Levels of a spiked oscillator in two dimensions, bounded by its classical partition function

In the continuum in two dimensions, H = −∇² + V(r) (ħ = 1, mass ½), with V(r) = r² + 1/r^(3/2). Bound the lowest level E for |m| = 0, 1, 2, 3, 8, 9 and 10, from integrals of the Boltzmann factor e^(−tV). Errors, in brackets, are relative to the kinetic energy.

Bounds are rounded outwards (lower ones down, upper ones up). Errors come from the printed numbers, unless stated otherwise.

Dividing out r^|m| makes each of these levels a ground state in D = 2 + 2|m| dimensions. There the classical partition function is Z = cJ/t^(D/2), with J = ∫r^(D−1) e^(−tV) dr and c = 2^(1−D)/Γ(D/2). Golden–Thompson gives e^(−tE) ≤ Z for every t (Symanzik's bound). One can instead bound the kinetic energy by the density's entropy (log-Sobolev), and then use Gibbs' variational principle. That raises the bound to E ≥ (D ln(e/2) − ln Z)/t, which is exact for an oscillator. For comparison, Hardy's inequality gives E ≥ min[V + 0.25(D − 2)²/r²]. From above, ψ = e^(−tV/2) has the energy ⟨V⟩ + 0.25t²⟨V′²⟩, where V′ = 2r − 1.5/r^(5/2). Integrals are enclosed in interval arithmetic, and errors are measured from the middle of a validated node count's interval.

For m = 0, D = 2, c = 1/2 and 3.8128 < E < 3.8129, with a kinetic energy near 0.893.
- Symanzik, at t = 1.8: J ≈ 0.02027 and ln Z ≈ −5.180, so E ≥ 2.877 (105%).
- Log-Sobolev, at t = 1.2: J ≈ 0.084778, so tE is at least about 0.6137 + 3.3432, and E ≥ 3.297 (58%). Numerically, Gibbs' step causes 37% of the unrounded error.
- The trial state, at t = 0.67: ⟨V⟩ ≈ 2.9814 and ⟨V′²⟩ ≈ 10.4478, so E ≤ 4.154 (38%).

The log-Sobolev bound in the other sectors:
|m| | c | t | J | ln Z | lower
1 | 1/8 | 1.1 | 0.17565 | −4.0093 | 4.760 (4.0%)
2 | 1/64 | 1.06 | 0.47252 | −5.0834 | 6.532 (0.56%)
3 | 1/768 | 1.04 | 1.65963 | −6.29408 | 8.4124 (0.13%)
8 | 1/5284823040 | 1.009 | 15084.45 | −12.847323 | 18.20681 (0.0023%)
9 | 1/190253629440 | 1.007 | 139714.6 | −14.194023 | 20.18975 (0.0014%)
10 | 1/7610145177600 | 1.006 | 1423144.4 | −15.5579268 | 22.175635 (0.00088%)

The other two lower bounds, the trial state's upper bound, and the true level with its uncertified kinetic energy:
|m| | Hardy | Symanzik | trial state | E between | ⟨T⟩
1 | 2.88 (111%) | 3.83 (57%) | 5.02 (11%) | 4.8295 and 4.8296 | 1.75
2 | 4.57 (70%) | 5.06 (53%) | 6.612 (2.3%) | 6.5477 and 6.5478 | 2.81
3 | 6.43 (52%) | 6.39 (53%) | 8.440 (0.59%) | 8.41733 and 8.41734 | 3.85
8 | 16.20 (23%) | 13.50 (53%) | 18.20782 (0.0090%) | 18.207019 and 18.207020 | 8.92
9 | 18.19 (20%) | 14.95 (53%) | 20.19040 (0.0051%) | 20.189889 and 20.189890 | 9.93
10 | 20.1 (19%) | 16.4 (53%) | 22.17608 (0.0032%) | 22.1757312 and 22.1757313 | 10.9

Hardy beats Symanzik for |m| = 3, 8, 9 and 10, but never beats log-Sobolev here.